Choosing moments to bound the energy of a seven-site cluster with 13 bonds in the attractive Hubbard model

The seven sites have one orbital each, and the 13 bonds are 1–2–3–4–5, 6–7, 1–3, 1–4, 1–5, 2–4, 2–5, 2–6, 2–7 and 3–5. The Hamiltonian is H = −t Σ hᵢⱼ + U Σ nᵢ↑nᵢ↓, where hᵢⱼ = Σσ (c†ᵢσ cⱼσ + h.c.) hops along a bond. Here t = −1 and U = −4, so energies are in units of |t|.

E₀ is the lowest energy of this finite lattice model with four electrons. Which of nine families of constraints raise a lower bound on it most cheaply?

Bounds are rounded outwards (lower ones down, upper ones up), and in the table of candidates, shares between 1.5% and 2% are rounded down. Unless stated otherwise, gaps and percentages come from the printed numbers.

The one-electron levels are −1.626, −1 (four times), 1.485 and 4.141, so four free electrons leave an open shell, with two in the four orbitals at −1, at a total of −5.25. With the interaction, the best determinant found gives E₀ ≤ −10.75924, and a Lanczos vector of spin 0 over 441 determinants gives E₀ ≤ −11.26996. Their difference, 0.51072, serves as the correlation energy.

A ground state makes the matrix ⟨A†B⟩ positive semidefinite for A, B in any list of operators, and has ⟨A†(Σnᵢ − 4)⟩ = 0, so the least ⟨H⟩ under these conditions is a lower bound. The first list has 1, cᵢσ, nᵢ, nᵢ↑nᵢ↓, cᵢ↑cᵢ↓, the spins Sᵢ and their adjoints. Averaging over spin rotations and the 48 permutations of the sites that preserve H leaves 39 unknown moments, and the bound is −13.25240, which up to rounding is the free value plus U for two pairs. No state has the optimal moments found. They make site 2 empty, single and double with probabilities p₀ = 0.323, p₁ = 0.000 and p₂ = 0.677, for which Cauchy–Schwarz limits √(⟨h₁₂⟩² + ⟨h₂₃⟩² + ⟨h₂₄⟩² + ⟨h₂₅⟩² + ⟨h₂₆⟩² + ⟨h₂₇⟩²) to √(8p₁)(√p₀ + √p₂) = 0.00, yet they have √(0.585² + 0.585² + 0.585² + 0.585² + 1.031² + 1.031²) = 1.87.

At site 1 the equations of motion are
  [c₁↑, H] = c₂↑ + c₃↑ + c₄↑ + c₅↑ − 4n₁↓c₁↑,
  [n₁↓c₁↑, H] = −4n₁↓c₁↑ + (n₁↓c₂↑ − S⁻₁c₂↓ + c†₂↓c₁↑c₁↓) + (n₁↓c₃↑ − S⁻₁c₃↓ + c†₃↓c₁↑c₁↓) + (n₁↓c₄↑ − S⁻₁c₄↓ + c†₄↓c₁↑c₁↓) + (n₁↓c₅↑ − S⁻₁c₅↓ + c†₅↓c₁↑c₁↓).
They suggest some of these nine candidates, each taken together with adjoints, spin-rotated images and i ↔ j:
- Hubbard operators: nᵢ↓cᵢ↑ on the 7 sites
- bond hops: c†ᵢσ cⱼσ′ on the 13 bonds
- charge-dressed electrons: nᵢcⱼ↑ on the 13 bonds
- pair-dressed holes: c†ⱼ↓cᵢ↑cᵢ↓ on the 13 bonds
- exchange operators: Sᵢ·Sⱼ on the 13 bonds
- assisted hops: Σσ (nᵢ,−σ − ½)c†ᵢσ cⱼσ on the 13 bonds
- distant spin dressings: Sᶻᵢcₖ↑ + S⁻ᵢcₖ↓ on the 8 pairs i, k two bonds apart
- distant charge dressings: nᵢcₖ↑ on the 8 pairs i, k two bonds apart
- two-site density matrices: ρ ⪰ 0 on the 13 bonds

Each round tries every candidate left. The table gives the share of the remaining gap that it closes, and in brackets the moments that it adds. Of those that close at least 2% and a third of the round's largest share, the best per added moment is kept. A row ends when its family is kept. We stop after six rounds. Figures for sets whose bounds aren't printed use unrounded values.

candidate | round 1 | round 2 | round 3 | round 4 | round 5 | round 6
Hubbard operators | 76% (13)
bond hops | 91% (49) | 78% (43) | 58% (43) | 32% (30) | 15% (24)
charge-dressed electrons | 28% (47) | 81% (43) | 65% (43)
pair-dressed holes | 0% (42) | 31% (49) | 19% (49) | 85% (55)
exchange operators | 0% (24) | 0% (24) | 0% (24) | 0% (24) | 0% (24) | 0% (42)
assisted hops | 59% (97) | 67% (86) | 18% (86) | 1.6% (75) | 0% (60) | 41% (69)
distant spin dressings | 5% (18) | 1% (21) | 9% (21) | 1% (38) | 3% (47) | 1.7% (41)
distant charge dressings | 0% (18) | 1.8% (21) | 0% (21) | 11% (22) | 15% (32) | 10% (26)
two-site density matrices | 46% (10) | 68% (0)

round | added | moments | largest block | seconds for the kept set | E₀ ≥ | gap/correlation energy
1 | Hubbard operators | 52 | 6 | 0.04 | −11.75444 | 95%
2 | two-site density matrices | 52 | 6 | 0.05 | −11.42609 | 31%
3 | charge-dressed electrons | 95 | 13 | 0.07 | −11.32420 | 11%
4 | pair-dressed holes | 150 | 21 | 0.1 | −11.27802 | 1.6%
5 | bond hops | 174 | 21 | 0.2 | −11.27684 | 1.3%
6 | assisted hops | 243 | 30 | 0.3 | −11.27404 | 0.80%

The pair-dressed holes work together with the Hubbard operators: they raise the bound by under 0.001 in round 1, but by 0.148 in round 2. Once the Hubbard operators are in, the gain from bond hops falls from 1.801 to 0.379. Leaving one family out of the final set multiplies its gap by 5.1 (Hubbard operators), 1.17 (two-site density matrices), 3.5 (charge-dressed electrons), 3.6 (pair-dressed holes), 1.98 (bond hops) and 1.69 (assisted hops).

Here are some uncertified moments of the optima found, beside the symmetry-averaged trial state's.

moment | round 1 | round 2 | round 6 | trial state
⟨n₁⟩ | 0.592 | 0.583 | 0.576 | 0.574
⟨n₂⟩ | 1.330 | 1.345 | 1.468 | 1.477
⟨n₆⟩ | 0.150 | 0.161 | 0.115 | 0.113
⟨n₁↑n₁↓⟩ | 0.267 | 0.250 | 0.245 | 0.244
⟨n₂↑n₂↓⟩ | 0.572 | 0.584 | 0.628 | 0.632
⟨n₆↑n₆↓⟩ | 0.046 | 0.050 | 0.030 | 0.029
⟨h₁₂⟩ | −0.515 | −0.497 | −0.497 | −0.497
⟨h₁₃⟩ | −0.251 | −0.238 | −0.237 | −0.237
⟨h₂₆⟩ | −0.639 | −0.659 | −0.644 | −0.645
⟨h₆₇⟩ | 0.017 | 0.051 | 0.095 | 0.097

With the multipliers checked in interval arithmetic, the families kept give −11.27404 ≤ E₀ ≤ −11.26996. For other values of U, here is the bracket with the first list and Hubbard operators, and the share of it that one more family closes.

U | −8 | −2 | 1 | 2 | 4 | 8 | 16
E₀ ≤ | −18.297 | −8.075 | −4.806 | −4.626 | −4.626 | −4.626 | −4.626
E₀ ≥ | −18.899 | −8.378 | −4.854 | −4.819 | −4.813 | −4.808 | −4.806
bond hops | 72% | 80% | 55% | 91% | >99.9% | >99.9% | >99.9%
charge-dressed electrons | 90% | 77% | 74% | 46% | 48% | 49% | 50%
pair-dressed holes | 35% | 32% | 6% | 3% | 2% | 1% | 1%
exchange operators | 0% | 0% | 0% | 0% | 0% | 0% | 0%
assisted hops | 71% | 69% | 16% | 26% | 30% | 31% | 32%
distant spin dressings | 0.4% | 1% | 10% | 3% | 3% | 2% | 1%
distant charge dressings | 1% | 2% | 3% | 1% | 1% | 1% | 0.4%
two-site density matrices | 69% | 71% | 15% | 15% | 16% | 17% | 17%